Weighted clusters for the spin-1/2 Heisenberg model on the bilayer anisotropic triangular lattice, J = (1, 0.6, 0.8)

Spins 1/2 sit on the infinite bilayer anisotropic triangular lattice. Its 2D cell has two sites (A1, A2), and A1(0,1) is A1 shifted by (0,1) cells. Each cell's seven bonds form three symmetry classes:
class 1, J₁ = 1: A1–A1(0,1), A1–A1(1,−1), A2–A2(0,1), A2–A2(1,−1) (in a layer, making separate nets)
class 2, J₂ = 0.6: A1–A1(1,0), A2–A2(1,0) (in a layer, making chains)
class 3, J₃ = 0.8: A1–A2 (rungs, making dimers)
H = Σ J Sᵢ·Sⱼ counts each bond once, with ħ = 1. Bound the ground-state energy per site, e.

Bounds are rounded outwards (lower ones down, upper ones up), and a tiny safety margin can shift even round values. Unless stated otherwise, gaps and percentages come from the printed numbers.

Let c₁, c₂, c₃ be the means of ⟨S·S⟩ over each class. Then e = 2c₁ + 0.6 c₂ + 0.4 c₃. Adding angular momenta shows 4c₁ + c₃ ≥ −7/4 on a five-arm star (A1, A2, A1(0,1), A1(0,−1), A1(1,−1), A1(−1,1)), 4c₁ + 2c₂ + c₃ ≥ −9/4 on a seven-arm star (A1, A2, A1(1,0), A1(−1,0), A1(0,1), A1(0,−1), A1(1,−1), A1(−1,1)) and 2c₁ + c₂ ≥ −3/4 on a triangle (A1, A1(1,0), A1(0,1)). Multiplying by 0.2, 0.2 and 0.2 and summing gives e ≥ −0.9500.

Any state bounds e from above. These repeat a unit along the given cell vectors, perhaps with commuting or disjoint gates on top, so that interval arithmetic can evaluate them on the infinite lattice.
optimized unit | repeated by | e ≤
ten unentangled spins | (2,1) (1,−2) | −0.4581
ten spins with 35 commuting gates exp(−iθSᶻSᶻ), one a bond, in local axes | (2,1) (1,−2) | −0.5916
one 16-site cluster | (2,0) (2,−4) | −0.5867
one 16-site cluster joined by four 4-site gates | (2,0) (2,−4) | −0.6304

For Anderson's cluster bound, spread one cell's total couplings, 4 for c₁, 1.2 for c₂ and 0.8 for c₃, over the matching terms in a cluster, to make an operator W. Averaged over its symmetry copies, ⟨W⟩ = 2e in the ground state, so e ≥ λ/2 for its lowest eigenvalue λ. The weights can be tuned, and other terms added with weights that cancel over equivalent places, since neither changes that average. These are six of 50 clusters tried with tuned weights, each the best trade-off of bound and simplicity in its size range, except IV, picked as a weaker contrast:
I, A1 with five of its seven neighbours: A1, A2, A1(0,1), A1(0,−1), A1(1,−1), A1(−1,1)
II, A1 with its seven neighbours: A1, A2, A1(1,0), A1(−1,0), A1(0,1), A1(0,−1), A1(1,−1), A1(−1,1)
III, a class-2 bond with eight of its ten neighbours: A1, A1(1,0), A1(0,1), A1(1,−1), A2, A2(1,0), A1(0,−1), A1(1,1), A1(−1,1), A1(2,−1)
IV, a class-3 bond with eight of its twelve neighbours: A1, A2, A1(0,1), A1(0,−1), A2(0,1), A2(0,−1), A1(1,−1), A1(−1,1), A2(1,−1), A2(−1,1)
V, a triangle with ten of its twelve neighbours: A1, A1(1,0), A1(0,1), A1(1,−1), A2(0,1), A2, A2(1,0), A1(1,1), A1(−1,1), A1(0,2), A1(−1,2), A1(0,−1), A1(2,−1)
VI, a class-2 bond with eight of its ten neighbours and six further sites: A1, A1(1,0), A1(0,1), A1(1,−1), A2, A2(1,0), A2(0,1), A2(1,−1), A1(0,−1), A1(1,1), A1(−1,1), A1(2,−1), A1(0,2), A1(1,−2), A1(−1,2), A1(2,−2)

The table has certified lower bounds on e, with the number of free weights in brackets. The gap is from a row's best bound to the best trial state's energy, relative to that energy's magnitude, 0.6304.
cluster | sites | bonds by class | equal weights | tuned weights | added pair terms | added four-site terms | gap | seconds
I | 6 | 4+2+1 | −0.7501 | none free | none free | none free | 19% | <0.1
II | 8 | 8+4+1 | −0.9173 | −0.7083 (2) | none free | none free | 12% | 0.3
III | 10 | 8+6+2 | −0.7456 | −0.7060 (3) | −0.7032 (5) | −0.7016 (15) | 11% | 1
IV | 10 | 8+4+5 | −0.8029 | −0.7376 (1) | none free | none free | 17% | 0.9
V | 13 | 14+7+3 | −0.7966 | −0.6962 (11) | −0.6912 (28) | not run | 9.6% | 4
VI | 16 | 20+8+4 | −0.8216 | −0.6843 (8) | −0.6758 (20) | not run | 7.2% | 34
On VI, tuned weights close 72% of the gap from −0.8216 and added pair terms 4.4%. The 8 sites of II beat the 10 of IV by 0.0293.

Number the sites of VI from 1 to 16. Each row's terms share its weight evenly.
for | terms | equal weight | mean in a ground state of that W | tuned weight
c₁ | 1–3, 1–4, 2–3, 2–4 | 0.8 | −0.303 | 1.967
c₁ | 1–9, 1–11, 2–10, 2–12 | 0.8 | −0.254 | 0.676
c₁ | 3–13, 3–15, 4–14, 4–16 | 0.8 | −0.175 | 1.182
c₁ | 5–7, 5–8, 6–7, 6–8 | 0.8 | −0.386 | 0.136
c₁ | 9–14, 10–13, 11–15, 12–16 | 0.8 | −0.648 | 0.039
c₂ | 1–2 | 0.15 | 0.096 | 0.273
c₂ | 3–10, 3–11, 4–9, 4–12 | 0.6 | 0.113 | 0.58
c₂ | 5–6 | 0.15 | 0.180 | 0.075
c₂ | 13–15, 14–16 | 0.3 | −0.100 | 0.272
c₃ | 1–5, 2–6 | 0.4 | −0.376 | 0.29
c₃ | 3–7, 4–8 | 0.4 | −0.398 | 0.51
Equal weights let c₁ be −0.648 on 9–14 but −0.175 on the equivalent 3–13. Tuning gives these two terms the weights 0.0098 and 0.30, and both means become −0.321 in a mixture of the tuned W's lowest states. For total Sᶻ = 0, 1, 2, 3, 4, W's lowest levels are −1.3684, −1.3684, −1.3600, −1.3396, −1.2997, and no other sector goes below the least of them. With these rounded weights, interval Cholesky factorization proves W ≥ −1.3685, so e ≥ −0.6843.

That optimum still tells apart operators that the lattice makes equivalent. Added terms equalize the sets (a), (b) and (c) in turn, each the best of up to four tried, using seven of the twelve further free weights.
set | added terms | mean just before its turn | weight
(a) | S·S on 1–14, 1–15, 2–13, 2–16 | 0.221 | −0.003
(a) | S·S on 3–4 | 0.176 | −0.116
(a) | S·S on 7–8 | 0.218 | 0.076
(a) | S·S on 9–11, 10–12 | 0.235 | 0.043
(b) | S·S on 1–7, 1–8, 2–7, 2–8 | 0.193 | −0.393
(b) | S·S on 3–5, 3–6, 4–5, 4–6 | 0.195 | −0.069
(b) | S·S on 5–9, 5–11, 6–10, 6–12 | 0.214 | 0.137
(b) | S·S on 7–13, 7–15, 8–14, 8–16 | 0.213 | 0.325
(c) | S·S on 3–14, 3–16, 4–13, 4–15 | −0.167 | 0.023
(c) | S·S on 9–15, 10–16, 11–14, 12–13 | −0.206 | −0.023
The eleven earlier weights are now 1.946, 0.847, 1.11, 0.061, 0.036, 0.344, 0.582, 0.082, 0.192, 0.338, 0.462. With this rounding, W ≥ −1.3538, so e ≥ −0.6769, a gain of 0.0074. With unrounded weights, the three steps bring 54%, 43% and 3% of the gain. The table's −0.6758 comes from a separate certificate, with all 20 free weights tuned to seven decimals.

The best lower bound is the table's entry for VI with added pair terms, whose certificate isn't printed. So −0.6758 ≤ e ≤ −0.6304, which is 0.1723 to 0.2177 below the unentangled state's −0.4581. Diagonalizing 20 sites with periods (3,−1) (2,−4) gives an uncertified −0.6696.
uncertified mean | optimum of cluster VI | best trial state | difference × coefficient in e
c₁ | −0.3090 | −0.3086 | 0.0008
c₂ | 0.1246 | 0.1834 | 0.0353
c₃ | −0.3310 | −0.3082 | 0.0091
The last column adds up to 0.0452, which differs from cluster VI's gap of 0.0454 owing to rounding.

Retuning cluster V, without added terms, at other values of J₃ gives these bounds, beside its uncertified means:
J₃ | e ≥ | c₁ | c₂ | c₃
0.2 | −0.6180 | −0.33 | 0.10 | −0.16
0.4 | −0.6381 | −0.32 | 0.09 | −0.23
0.6 | −0.6645 | −0.32 | 0.09 | −0.29
1 | −0.7329 | −0.29 | 0.08 | −0.39
1.2 | −0.7743 | −0.27 | 0.06 | −0.44
1.6 | −0.8700 | −0.23 | 0.01 | −0.52
Used as a trial state at another J₃, the original ground state has energy e + (0.5 c₃)(J₃ − 0.8), which can't be below that row's bound. Since e ≤ −0.6304, J₃ = 1.6 gives c₃ ≥ (−0.8700 + 0.6304)/0.4 ≥ −0.599 and J₃ = 0.2 gives c₃ ≤ (−0.6180 + 0.6304)/(−0.3) ≤ −0.041.